A ladder of bounds on the lowest ¹Σ⁺, ³Σ⁺ and ³Π levels of BeLiH⁶⁺ (line, R = 1 bohr)

Two electrons move in the continuum around fixed nuclei: Be, H and Li lie on a line in that order, with spacing R, where R = 1. In atomic units Ĥ = h₁ + h₂ + 1/r₁₂, with h = −∇²/2 − 4/r_Be − 1/r_H − 3/r_Li. Energies omit the nuclear repulsion, 3/1 + 4/1 + 12/2 = 13. The point group is C∞v, of whose rotations about the z axis only multiples of 45° are used to sort the states. In each of the sectors ¹Σ⁺ (totally symmetric), ³Σ⁺ and ³Π (transforming like x), the levels are E₀ ≤ E₁ ≤ …, with each multiplet counted once. Enclose E₀.

Bounds are rounded outwards (lower ones and ρ down, upper ones up). Percentage gaps come from the printed numbers.

The simplest bound unites the centres. With the hydrogen-like g_A = −∇²/2 − 8/r_A, h = (1/2)g_Be + (1/8)g_H + (3/8)g_Li, so dropping the repulsion and filling each g's shells gives at least −64 for singlets (1s²) and −40 for triplets (1s 2s). The states of h below −1.69 are counted by the eigenvalues above 1 of its Birman–Schwinger kernel. Expanding that in 1950 Sturmians, with a bound on the rest, shows that eigenvalue number 26 is at most 0.982, so there are only 25: 9×σ + 5×π + 2×δ + φ. Gaussian orbitals |i⟩ approximate those, and δ + 5×σ + 3×π more allow for correlation. Bounds on their residuals prove h ≥ Σ eᵢ|i⟩⟨i| − 1.69(1 − P), where P projects on all 38. These are the main ones used below, with their radius about the centre of charge, their mean inverse distance from each kind of centre (which shows where they sit) and their e:

orbital | √⟨r²⟩ | ⟨1/r_Be⟩ | ⟨1/r_H⟩ | ⟨1/r_Li⟩ | e
1σ | 0.947 | 3.97 | 1.04 | 0.51 | −10.538
2σ | 1.15 | 0.57 | 1.18 | 2.83 | −7.640
3σ | 0.960 | 1.14 | 1.72 | 1.20 | −5.344
1π | 1.28 | 0.99 | 0.93 | 0.63 | −4.373
4σ | 1.8 | 1.06 | 0.65 | 0.43 | −3.728
2π | 1.6 | 0.71 | 0.75 | 0.83 | −3.417
5σ | 2.0 | 0.53 | 0.69 | 0.80 | −3.143
3π | 2.5 | 0.53 | 0.56 | 0.43 | −2.360
4π | 2.2 | 0.57 | 0.54 | 0.58 | −2.201

¹Σ⁺ has 14·15/2 (σ⊗σ) + 8·9/2 (π⊗π) + 3·4/2 (δ⊗δ) + 1·2/2 (φ⊗φ) = 148 configurations. ³Σ⁺ has 14·13/2 (σ⊗σ) + 8·7/2 (π⊗π) + 3·2/2 (δ⊗δ) = 122 configurations. ³Π has 14·8 (σ⊗π) + 8·3 (π⊗δ) + 3·1 (δ⊗φ) = 139 configurations. Without repulsion a configuration has its bare energy, the sum of its e. A state with an electron outside P is only known to lie above −10.538 − 1.69 = −12.228, a ceiling on every bound from these orbitals. Bazley's projection restores part of the repulsion: by Cauchy–Schwarz, 1/r₁₂ is at least the operator that is (Q r₁₂ Q)⁻¹ on a set Q of configurations and 0 elsewhere, so that replacement lowers every level.

Alone in Q, a configuration is lifted by 1/⟨r₁₂⟩, which is less than its true ⟨1/r₁₂⟩, while the others stay at their bare energies. The lowest few are:

sector | configuration | bare | ⟨r₁₂⟩ | bare + 1/⟨r₁₂⟩ | ⟨1/r₁₂⟩
¹Σ⁺ | (1σ)² | −10.538 − 10.538 = −21.076 | 0.5543 | −19.27 | 2.48
¹Σ⁺ | 1σ 2σ | −10.538 − 7.640 = −18.178 | 1.897 | −17.65 | 0.587
¹Σ⁺ | 1σ 3σ | −10.538 − 5.344 = −15.882 | 1.244 | −15.08 | 1.15
¹Σ⁺ | (2σ)² | −7.640 − 7.640 = −15.280 | 0.7834 | −14.00 | 1.76
³Σ⁺ | 1σ 2σ | −10.538 − 7.640 = −18.178 | 1.910 | −17.65 | 0.562
³Σ⁺ | 1σ 3σ | −10.538 − 5.344 = −15.882 | 1.321 | −15.12 | 0.919
³Σ⁺ | 1σ 4σ | −10.538 − 3.728 = −14.266 | 1.414 | −13.56 | 0.845
³Σ⁺ | 1σ 5σ | −10.538 − 3.143 = −13.681 | 2.369 | −13.26 | 0.512
³Π | 1σ 1π | −10.538 − 4.373 = −14.911 | 1.340 | −14.16 | 0.899
³Π | 1σ 2π | −10.538 − 3.417 = −13.955 | 1.871 | −13.42 | 0.667
³Π | 1σ 3π | −10.538 − 2.360 = −12.898 | 2.375 | −12.48 | 0.520
³Π | 1σ 4π | −10.538 − 2.201 = −12.739 | 2.288 | −12.30 | 0.544

With Q made of all configurations of the lowest orbitals (19 s in all), each sector's first two levels are bounded as follows:

orbitals | size of Q in ¹Σ⁺ | E₀ ≥ | E₁ ≥ | size of Q in ³Σ⁺ | E₀ ≥ | E₁ ≥ | size of Q in ³Π | E₀ ≥ | E₁ ≥
1 | 1 | −19.273 | −18.178 | 0 | −18.178 | −15.882 | 0 | −14.911 | −13.955
2 | 3 | −19.266 | −17.644 | 1 | −17.655 | −15.882 | 0 | −14.911 | −13.955
3 | 6 | −19.233 | −17.621 | 3 | −17.638 | −15.093 | 0 | −14.911 | −13.955
5 | 7 | −19.230 | −17.621 | 3 | −17.638 | −15.093 | 3 | −14.165 | −13.955
8 | 13 | −19.194 | −17.619 | 7 | −17.636 | −15.087 | 8 | −14.148 | −13.363
12 | 25 | −19.182 | −17.616 | 16 | −17.633 | −15.061 | 14 | −14.146 | −13.362
18 | 47 | −19.167 | −17.614 | 34 | −17.632 | −15.051 | 36 | −14.130 | −13.346
25 | 64 | −19.164 | −17.614 | 47 | −17.631 | −15.050 | 57 | −14.128 | −13.333
31 | 94 | −19.135 | −17.612 | 73 | −17.629 | −15.021 | 87 | −14.117 | −13.331
38 | 148 | −18.970 | −17.604 | 122 | −17.626 | −15.003 | 139 | −14.097 | −13.299

For a normalized ψ of K symmetrized correlated Gaussians, λ = ⟨Ĥ⟩ is an upper bound and r = (Ĥ − λ)ψ is the residual. If λ < ρ ≤ E₁, then (Ĥ − E₀)(Ĥ − ρ) ≥ 0, which gives Temple's E₀ ≥ λ − ‖r‖²/(ρ − λ). Even with half its kinetic energy, h is certified to stay above −22. So with T the electrons' kinetic energy and any s > 0, Ĥ + c ≥ (T + s)/2 for c = 44 + s/2. Dividing the product by Ĥ + c discounts the residual's short wavelengths, and gives the weighted bound E₀ ≥ λ − μ(ρ + c)/(ρ − λ) for a certified μ ≥ 2⟨r|(T + s)⁻¹|r⟩. Both norms are rounded up far enough to cover the rounding of λ.

¹Σ⁺ has ρ = −17.604, s = 10 and c = 49:

K | λ | ‖r‖² | μ | Temple's bound | weighted bound | seconds
4 | −18.649 | 75.1 | 0.199 | −90.6 | −24.628 | 0.05
8 | −18.729 | 42.5 | 0.0528 | −56.6 | −20.203 | 0.1
16 | −18.753 | 27.9 | 0.0206 | −43.1 | −19.316 | 0.2
32 | −18.7614 | 12.8 | 0.00265 | −29.9 | −18.8333 | 0.5
64 | −18.76243 | 5.19 | 0.000281 | −23.25 | −18.77005 | 1.6
128 | −18.762536 | 1.63 | 1.83×10⁻⁵ | −20.17 | −18.763032 | 5.3
256 | −18.7625422 | 0.990 | 2.54×10⁻⁶ | −19.618 | −18.7626111 | 20

In the last row ρ − λ = 1.1585422, so the weighted bound subtracts 2.54×10⁻⁶·31.396/1.1585422 ≤ 0.0000689.

³Σ⁺ has ρ = −15.003, s = 10 and c = 49:

K | λ | ‖r‖² | μ | Temple's bound | weighted bound | seconds
4 | −17.354 | 74.5 | 0.427 | −49.1 | −23.529 | 0.05
8 | −17.544 | 46.8 | 0.105 | −36.0 | −18.949 | 0.1
16 | −17.602 | 26.4 | 0.0250 | −27.8 | −17.930 | 0.2
32 | −17.6124 | 12.8 | 0.00357 | −22.52 | −17.6590 | 0.7
64 | −17.61400 | 5.25 | 0.000405 | −19.63 | −17.61928 | 2.0
128 | −17.614155 | 1.91 | 2.98×10⁻⁵ | −18.346 | −17.614543 | 7.1
256 | −17.6141656 | 0.887 | 3.33×10⁻⁶ | −17.954 | −17.6142090 | 24

In the last row ρ − λ = 2.6111656, so the weighted bound subtracts 3.33×10⁻⁶·33.997/2.6111656 ≤ 0.0000434.

³Π has ρ = −13.299, s = 10 and c = 49 (its Gaussians also reach ³Φ, which Bazley's bound puts above −12.228):

K | λ | ‖r‖² | μ | Temple's bound | weighted bound | seconds
4 | −13.909 | 52.4 | 0.199 | −99.9 | −25.556 | 0.1
8 | −14.034 | 32.1 | 0.0710 | −57.8 | −17.483 | 0.3
16 | −14.072 | 18.9 | 0.0197 | −38.6 | −14.982 | 0.5
32 | −14.081 | 9.18 | 0.00363 | −25.9 | −14.247 | 1.1
64 | −14.0828 | 3.81 | 0.000609 | −18.95 | −14.1106 | 3.0
128 | −14.08310 | 1.76 | 0.000108 | −16.33 | −14.08802 | 9.3
256 | −14.08314 | 1.59 | 2.65×10⁻⁵ | −16.12 | −14.08435 | 40

In the last row ρ − λ = 0.78414, so the weighted bound subtracts 2.65×10⁻⁵·35.701/0.78414 ≤ 0.00121.

Here are the lower bounds together. In brackets is each one's gap to the best upper bound, relative to the ionization energy (the ion's ground energy, from a separate trial function, less this level's upper bound: −10.533 + 18.762 = 8.229 for ¹Σ⁺, −10.533 + 17.614 = 7.081 for ³Σ⁺, −10.533 + 14.083 = 3.550 for ³Π).

method | ¹Σ⁺ | ³Σ⁺ | ³Π
united centres | −64 (550%) | −40 (316%) | −40 (730%)
bare | −21.076 (28%) | −18.178 (8.0%) | −14.911 (23%)
Bazley, one configuration | −19.273 (6.2%) | −17.655 (0.58%) | −14.165 (2.3%)
Bazley, 38 orbitals | −18.970 (2.5%) | −17.626 (0.17%) | −14.097 (0.39%)
Temple | −19.618 (10%) | −17.954 (4.8%) | −16.12 (57%)
weighted | −18.7626111 (0.00084%) | −17.6142090 (0.00061%) | −14.08435 (0.034%)
E₀ ∈ | [−18.7626111, −18.7625422] | [−17.6142090, −17.6141656] | [−14.08435, −14.08314]

³Σ⁺ − ¹Σ⁺ is in [1.1483332, 1.1484455], and the first row whose bound on ³Σ⁺ proves that order is "bare". ³Π − ¹Σ⁺ is in [4.6781922, 4.6794711], and the first row whose bound on ³Π proves that order is "bare". Adding 13 for the centres puts ¹Σ⁺ above −5.763, at least 7.834 above separated ground-state Be²⁺ + Li³⁺ + H⁺ (at most −(4 − 5/16)² ≤ −13.597, by a screened 1s² trial function). Adding 13 for the centres puts ³Σ⁺ above −4.615, at least 7.885 above separated ground-state Be³⁺ + Li²⁺ + H⁺ (−8 − 9/2 = −12.5). The lowest triplet is ³Σ⁺, as the same methods give ³Π ≥ −14.08435, ³Δ ≥ −12.665 and at least −12.228 in every other sector. The last trial functions have these means, which are not bounds (Σ runs over the electrons, and equivalent centres are averaged):

state | kinetic energy | r₁₂ | 1/r₁₂ | Σ1/r_Be | Σ1/r_H | Σ1/r_Li
¹Σ⁺ | 13.316 | 0.652 | 2.121 | 7.215 | 2.146 | 1.064
³Σ⁺ | 12.320 | 1.95 | 0.546 | 4.527 | 2.171 | 3.400
³Π | 9.743 | 1.60 | 0.746 | 4.736 | 1.940 | 1.229